Frustrating spins 1 on a 7-site fragment of the face-centred cubic lattice

All 7 sites have spin s = 1. H = Σ J Sᵢ·Sⱼ over 14 bonds:
J = 1 on 1–2, 1–3, 1–4, 1–7, 2–5, 3–6, 4–5, 4–6, 5–7, 6–7
J = x on 1–5, 1–6, 2–7, 3–7
As x rises from 0, bound the first point x* at which the ground state's total spin changes.

Bounds are rounded outwards (lower ones down, upper ones up), and the intercepts and slopes of the states' lines are rounded up.

Write H = A + xB. For x ≤ 0, Lieb–Mattis applies to the sublattices {1,5,6} and {2,3,4,7}, of spins 3×1 = 3 and 4×1 = 4, so S = 1. Let E be the lowest energy with S = 1, and F that of the other 7 sectors. Certified diagonalization (<0.1 s) gives, at x = 0:
S | multiplets | energy ≥ | slope ⟨B⟩ ≤
0 | 36 | −11.077 | 2.831
1 | 91 | −12.802 | 3.871
2 | 105 | −11.177 | 3.820
3 | 84 | −8.732 | 3.747
4 | 49 | −5.438 | 3.689
The 3 sectors left out have energy ≥ −1.249.

Split B into solvable pieces, with S(…) summing spins:
  S₁·S(5,6) ≥ −1×(2 + 1) = −3
  S₇·S(2,3) ≥ −1×(2 + 1) = −3
So B ≥ −3 − 3 = −6. By Weyl, F ≥ −11.177 − 6x while E's state at x = 0 gives E ≤ −12.801 + 3.871x, so x* ≥ 1.624/9.871 ≥ 0.164.

E and F are concave, so they lie above their chords and below their states' lines ⟨A⟩ + x⟨B⟩. The spin holds while one of E's lines is under F's chords, and has changed once one of F's lines is under E's chords.
x = 2: E ≥ −14.465 with line −3.044 − 5.71x, and F ≥ −13.538 (S = 2) with line −2.149 − 5.694x.
  −12.801 + 3.871x minus F's chord is −1.624 at 0 and 8.479 at 2, so x* ≥ 2×1.624/10.103 ≥ 0.32.
x = 1: E ≥ −9.518 with line −7.917 − 1.6x, and F ≥ −9.408 (S = 0) with line −9.02 − 0.387x.
  −12.801 + 3.871x minus F's chord is −1.624 at 0 and 0.478 at 1, so x* ≥ 1×1.624/2.102 ≥ 0.77.
x = 0.5: E ≥ −10.892 with line −12.761 + 3.74x, and F ≥ −9.689 (S = 0) with line −10.134 + 0.892x.
  −12.761 + 3.74x minus F's chord is −1.202 at 0.5 and 0.387 at 1, so x* ≥ 0.5 + 0.5×1.202/1.589 ≥ 0.87.
x = 0.8: E ≥ −9.82 with line −12.389 + 3.213x, and F ≥ −9.456 (S = 0) with line −9.934 + 0.598x.
  −12.389 + 3.213x minus F's chord is −0.3626 at 0.8 and 0.232 at 1, so x* ≥ 0.8 + 0.2×0.3626/0.5946 ≥ 0.92.
x = 0.9: E ≥ −9.5448 with line −11.3236 + 1.9765x, and F ≥ −9.4086 (S = 0) with line −9.6833 + 0.3054x.
  [0.9, 1] is safe: at worst, where two of E's lines meet at 3.4066/3.5765, −9.440 < −9.409.
  −7.917 − 1.6x minus F's chord is −0.109 at 1 and 2.421 at 2, so x* ≥ 1 + 1×0.109/2.53 ≥ 1.04.
x = 1.5: E ≥ −11.6879 with line −3.7227 − 5.31x, and F ≥ −10.9559 (S = 0) with line −4.2459 − 4.4732x.
  −7.917 − 1.6x minus F's chord is −0.109 at 1 and 0.6389 at 1.5, so x* ≥ 1 + 0.5×0.109/0.7479 ≥ 1.07.
x = 1.2: E ≥ −10.2008 with line −4.9082 − 4.4104x, and F ≥ −9.7638 (S = 0) with line −5.9884 − 3.146x.
  [1, 1.2] is safe: at worst, where two of E's lines meet at 3.0088/2.8104, −9.629 < −9.534.
  [1.2, 1.5] is safe: at worst, at 1.2, −10.200 < −9.764.
  [1.5, 2] is safe: at worst, at 1.5, −11.687 < −10.956.

So S = 1 for every x up to 2, and x* is larger, if it exists. Classical spins start to cant near 0.804. Further diagonalization finds a ground state with S = 1 at x = 3, 5 and 10.